A moment hierarchy for spins 5/2 on a ring of 8 with a dangling site on each vertex

All 16 sites have spin s = 5/2. H = Σ J Sᵢ·Sⱼ over 16 bonds:
J = 2 on 1–2, 1–8, 2–3, 3–4, 4–5, 5–6, 6–7, 7–8
J = −1 on 1–9, 2–10, 3–11, 4–12, 5–13, 6–14, 7–15, 8–16
It has 2.8×10¹² states and 16 site symmetries. Enclose its ground-state energy E₀.

Bounds, including those in the coupled state's steps, are rounded outwards (lower ones down, upper ones up). Gaps and percentages come from the printed bounds.

Luttinger–Tisza. As a matrix, J + diag(μ) ⪰ 0 for μ = 5 on {1…8} and 1 on {9…16}. Then H + ½Σ μSᵢ² is a sum of squares, and E₀ ≥ −½Σ μ s(s+1) = −½(8×5×8.75 + 8×1×8.75) ≥ −210.00. With s² instead, unentangled states have ⟨H⟩ ≥ −150.00.

Or split H into solvable pieces and their symmetry images, and add up the minima. S(A) sums the spins on the sites A:
  S₁·S(2,8) ≥ −(5/2)×(5 + 1) = −15 [8 images]
  −S₁·S₉ ≥ −(5/2)×(5/2) = −6.25; likewise S₂·S₁₀, S₃·S₁₁, S₄·S₁₂, S₅·S₁₃, S₆·S₁₄, S₇·S₁₅ and S₈·S₁₆
Pairs in several pieces get their full J: 2×1 = 2 on 1–2 (and pairs equivalent by symmetry). So E₀ ≥ −8×15 − 8×6.25 = −170. Luttinger–Tisza's optimum would make S₁·S(2,8) ≈ −17.5, below its minimum.

From above, couple spins of sizes a and b to c (a ⊗ b → c), step by step. In a coupled state Sᵢ acts as gᵢS(A) (projection theorem), with g = 1 at first. Joining A to B adds the energy K times the product S(A)·S(B), where K = Σ J gᵢgⱼ over the bonds between them:
  Align S(1,3,9,11) to 10: g = 1/4, inner bonds −2×1×6.25 = −12.5.
  Align S(4,6,12,14) to 10: g = 1/4, inner bonds −2×1×6.25 = −12.5.
  Align S(8,16) to 5: g = 1/2, inner bonds −1×6.25 = −6.25.
  Align S(13,15) to 5: g = 1/2.
  S(1,3,9,11) with S₂, 10 ⊗ 5/2 → 15/2: product (63.75 − 110 − 8.75)/2 = −27.5, K = 2×2×(1/4) = 1, energy −27.5; g scales by (110 − 27.5)/63.75 = 22/17 and −5/17.
  S(4,6,12,14) with S₅, 10 ⊗ 5/2 → 15/2: product (63.75 − 110 − 8.75)/2 = −27.5, K = 2×2×(1/4) = 1, energy −27.5; g scales by (110 − 27.5)/63.75 = 22/17 and −5/17.
  S(1,2,3,9,11) with S(13,15), 15/2 ⊗ 5 → 25/2: product (168.75 − 63.75 − 30)/2 = 37.5, K = 0, energy 0; g scales by (63.75 + 37.5)/168.75 = 3/5 and 2/5.
  S(1,2,3,9,11,13,15) with S₁₀, 25/2 ⊗ 5/2 → 10: product (110 − 168.75 − 8.75)/2 = −33.75, K = −1×(−3/17) = 3/17, energy −405/68; g scales by (168.75 − 33.75)/110 = 27/22 and −5/22.
  S(1,2,3,9,10,11,13,15) with S₇, 10 ⊗ 5/2 → 25/2: product (168.75 − 110 − 8.75)/2 = 25, K = −1×(27/110) = −27/110, energy −135/22; g scales by (110 + 25)/168.75 = 4/5 and 1/5.
  S(1,2,3,7,9,10,11,13,15) with S(4,5,6,12,14), 25/2 ⊗ 15/2 → 5: product (30 − 168.75 − 63.75)/2 = −101.25, K = 2×(81/425)×(11/34) + 2×(1/5)×(11/34) − 1×(−5/17)×(54/275) > 0.310487, energy < −31.436; g scales by (168.75 − 101.25)/30 = 9/4 and −5/4.
  S(1…7,9…15) with S(8,16), 5 ⊗ 5 → 0: product (0 − 30 − 30)/2 = −30, K = 2×(729/1700)×(1/2) + 2×(9/20)×(1/2) = 747/850, energy −2241/85.
So E₀ ≤ −2×12.5 − 6.25 − 2×27.5 − 405/68 − 135/22 − 31.436 − 2241/85 < −156.14, with S = 0.

Matrix-product states of spin 0 keeping 10, 30, 100 and 300 multiplets (13 s) certify E₀ ≤ −160.13, −161.23, −161.313 and −161.315. From below, minimize ⟨H⟩ over moments that obey ⟨O†O⟩ ≥ 0 for O in a growing span of operators, and two commutator conditions that any ground state meets. Quadratics are Sᵢ·Sⱼ, Sᵢ×Sⱼ and the symmetric traceless tensors SᵢᵃSⱼᵇ (also with i = j). Gaps are relative to the best trial energy, −161.315:
  the identity and the 16 spins, which is Luttinger–Tisza with the best μ (13 moments, <0.1 s): E₀ ≥ −210.00, gap 30%
  + quadratics on the 16 bonds (73 moments, <0.1 s): E₀ ≥ −163.35, gap 1.3%
  + quadratics on 40 pairs within distance 2 (197 moments, 0.2 s): E₀ ≥ −161.88, gap 0.35%
  + quadratics on all 120 pairs (529 moments, 1 s): E₀ ≥ −161.53, gap 0.13%
  + ⟨[H, Sᵢ·Sⱼ×Sₖ]⟩ = 0 (529 moments, 1 s): E₀ ≥ −161.52, gap 0.13%
  + ⟨[O†, [H, O]]⟩ ≥ 0 (529 moments, 3 s): E₀ ≥ −161.50, gap 0.11%
  + Sᵢ(Sⱼ·Sₖ) and Sᵢ·Sⱼ×Sₖ on connected sites (894 moments, 3 s): E₀ ≥ −161.330, gap 0.0093%
So −10.0832 ≤ E₀/16 ≤ −10.0821. Entanglement gains at least −150 + 161.315 = 11.315, and the enclosure's width, 0.015, is 0.13% of that.

The quadratics gain 48.47 in reaching −161.53. That bound falls to −165.18 (8% of the gain lost) without Sᵢ·Sⱼ, falls to −194.36 (68% of the gain lost) without Sᵢ×Sⱼ and barely changes without the tensors.

Uncertified mean ⟨Sᵢ·Sⱼ⟩ in the last relaxation (trial state in brackets), for 88 of the 120 pairs:
  distance 1: −7.06 (−7.06) on 8 pairs like 1–2, 6.05 (6.05) on 8 pairs like 1–9
  distance 2: 5.92 (5.92) on 8 pairs like 1–3, −6.29 (−6.29) on 16 pairs like 1–10
  distance 3: −5.71 (−5.71) on 8 pairs like 1–4, 5.96 (5.96) on 16 pairs like 1–11, −6.85 (−6.84) on 8 pairs like 9–10
  distance 4: 5.60 (5.61) on 4 pairs like 1–5
  distance 5: 5.86 (5.86) on 8 pairs like 1–13
  distance 6: 6.16 (6.17) on 4 pairs like 9–13
The pieces' gap of 5.4% arises as the trial state's unrounded correlations give S₁·S(2,8) ≈ −14.11 against −15 and −S₁·S₉ ≈ −6.05 against −6.25.

With ⟨H⟩ at most the trial energy, quadratics and commutators certify that in any ground state ⟨Sᵢ·Sⱼ⟩, averaged over the 8 pairs like 1–9, is in [6, 6.08], out of [−8.75, 6.25]. Likewise S(S+1) ≤ 5, so the total spin is at most 1. As no loop is frustrated, Lieb–Mattis does better, and gives exactly 0.